Forces and potentials from energy bounds for ¹A′ and ³A″ in BeHeH⁵⁺ (isosceles triangle with apex angle 90°, R = 0.6 bohr)

Two electrons move in the continuum around fixed nuclei: He and H are each a distance R from Be, at an angle of 90°, where R = 0.6. In atomic units Ĥ = h₁ + h₂ + 1/r₁₂, with h = −∇²/2 − 2/r_He − 4/r_Be − 1/r_H. Energies omit the nuclear repulsion, 4/0.6 + 8/0.6 + 2/0.8485 ≈ 22.357. The point group is Cs, with He at (0.44, 0, 0), Be at (−0.15, −0.12, 0) and H at (−0.27, 0.47, 0). In each of the sectors ¹A′ (totally symmetric) and ³A″ (transforming like z), the levels are E₀ ≤ E₁ ≤ …, with each multiplet counted once. What does an enclosure of E₀ prove about the exact state?

Bounds are rounded outwards (lower ones and ρ down, upper ones up), and the factor 2λ + 2c − s is rounded up. Relative widths come from the printed numbers.

Certified lower bounds on the levels of h include −13.133 (1a′), −6.642 (2a′), −5.643 (3a′), −5.072 (1a″), −2.700 (2a″) and −2.629 (3a″). Their sums bound the levels of Ĥ, as the repulsion is positive. Bazley's projection, 1/r₁₂ ≥ (Q r₁₂ Q)⁻¹ with Q spanned by the pairs of 42 orbitals, restores part of it:

sector | some low configurations without repulsion | Bazley's E₀ ≥ | Bazley's E₁ ≥
¹A′ | (1a′)² −26.266, 1a′ 2a′ −19.775, 1a′ 3a′ −18.776 | −24.021 | −18.167
³A″ | 1a′ 1a″ −18.205, 1a′ 2a″ −15.833, 1a′ 3a″ −15.762 | −17.088 | −15.146

A normalized ψ of K correlated Gaussians has λ = ⟨Ĥ⟩ and r = (Ĥ − λ)ψ. Even with half its kinetic energy, h is certified to stay above −22. So with T the electrons' kinetic energy and any s > 0, Ĥ + c ≥ (T + s)/2 for c = 44 + s/2. Given ρ ≤ E₁ and μ ≥ ⟨r|(Ĥ + c)⁻¹|r⟩, the weighted Temple inequality bounds λ − E₀ by ε = μ(ρ + c)/(ρ − λ). Where Bazley's bound on E₀ is closer, ε is the distance to that. The part χ of ψ orthogonal to the exact state lies above ρ and has ⟨χ|Ĥ − E₀|χ⟩ ≤ ε, so ‖χ‖² ≤ b = ε/(ρ − λ) and ⟨χ|T|χ⟩ ≤ τ = 2ε + (2λ + 2c − s)b. By hydrogen's inequality ⟨χ|1/r|χ⟩ ≤ ‖χ‖‖∇χ‖, its 1/r₁₂ is at most √(bτ), and its Σ1/r over both electrons twice that. For an operator A ≥ 0, √⟨A⟩ obeys the triangle inequality, so the exact mean lies between the two values (√⟨ψ|A|ψ⟩ ± √⟨χ|A|χ⟩)², once the larger is divided by 1 − b. Each step is rounded outwards, with μ covering the rounding of λ, and each ± has one more unit in its last digit for the rounding of the root before it.

¹A′ has ρ = −18.167, s = 10 and c = 49. Some smaller bases give:

K | λ | μ | ε | b | τ | √(T in ψ) ± √τ | exact T
32 | −23.8589 | 0.00458 | 0.0249 | 0.00438 | 0.227 | 3.811 ± 0.478 | [11.1, 18.5]
64 | −23.86061 | 0.000537 | 0.00291 | 0.000512 | 0.0265 | 3.811 ± 0.164 | [13.3, 15.9]
128 | −23.860794 | 5.70×10⁻⁵ | 0.000309 | 5.43×10⁻⁵ | 0.00281 | 3.8111 ± 0.0532 | [14.12, 14.94]

At K = 256 (27 s), λ = −23.8608129 and μ = 7.84×10⁻⁶. Rounding up, ε = 0.0000425, b = 0.0000425/5.6938129 = 7.47×10⁻⁶, τ = 2·0.0000425 + 40.28·7.47×10⁻⁶ = 0.000386 and √(bτ) = 5.37×10⁻⁵.

A | mean in ψ | its root ± √(bound in χ) | exact mean | relative width
T | 14.52444 | 3.8111 ± 0.0198 | [14.37, 14.68] | 2.1%
1/r₁₂ | 2.266548 | 1.50551 ± 0.00734 | [2.244, 2.289] | 2.0%
Σ1/r_He | 3.80063 | 1.9495 ± 0.0105 | [3.759, 3.842] | 2.2%
Σ1/r_Be | 7.42347 | 2.7246 ± 0.0105 | [7.36, 7.49] | 1.8%
Σ1/r_H | 3.35664 | 1.8321 ± 0.0105 | [3.318, 3.396] | 2.3%

³A″ has ρ = −15.146, s = 10 and c = 49. Some smaller bases give:

K | λ | μ | ε | b | τ | √(T in ψ) ± √τ | exact T
32 | −17.0689 | 0.00337 | 0.0191 | 0.00994 | 0.574 | 3.355 ± 0.759 | [6, 18]
64 | −17.0702 | 0.000679 | 0.0120 | 0.00624 | 0.361 | 3.355 ± 0.602 | [7.5, 15.8]
128 | −17.07045 | 0.000154 | 0.00271 | 0.00141 | 0.0814 | 3.355 ± 0.287 | [9.4, 13.3]

At K = 256 (43 s), λ = −17.070499 and μ = 3.60×10⁻⁵. Rounding up, ε = 0.000634, b = 0.000634/1.924499 = 0.000330, τ = 2·0.000634 + 53.86·0.000330 = 0.0191 and √(bτ) = 0.00252.

A | mean in ψ | its root ± √(bound in χ) | exact mean | relative width
T | 11.2567 | 3.355 ± 0.140 | [10.3, 12.3] | 18%
1/r₁₂ | 1.08341 | 1.0409 ± 0.0503 | [0.98, 1.20] | 20%
Σ1/r_He | 2.99952 | 1.7319 ± 0.0711 | [2.75, 3.26] | 17%
Σ1/r_Be | 5.16800 | 2.2733 ± 0.0711 | [4.84, 5.50] | 13%
Σ1/r_H | 2.73962 | 1.6552 ± 0.0711 | [2.50, 2.99] | 18%

The total energy E is E₀ ∈ [λ − ε, λ] plus the centres' own [22.3570, 22.3571]. The virial theorem gives the force on a uniform stretch, −R dE/dR = E + ⟨T⟩:

state | E | E + ⟨T⟩ | dE/dR | the frame tends to
¹A′ | [−1.5039, −1.5037] | [12.8661, 13.1763] | [−21.97, −21.44] | expand
³A″ | [5.2858, 5.2867] | [15.5858, 17.5867] | [−29.4, −25.9] | expand

The exact means are ordered as follows.
T: ³A″ < ¹A′
1/r₁₂: ³A″ < ¹A′
Σ1/r_He: ³A″ < ¹A′
Σ1/r_Be: ³A″ < ¹A′
Σ1/r_H: ³A″ < ¹A′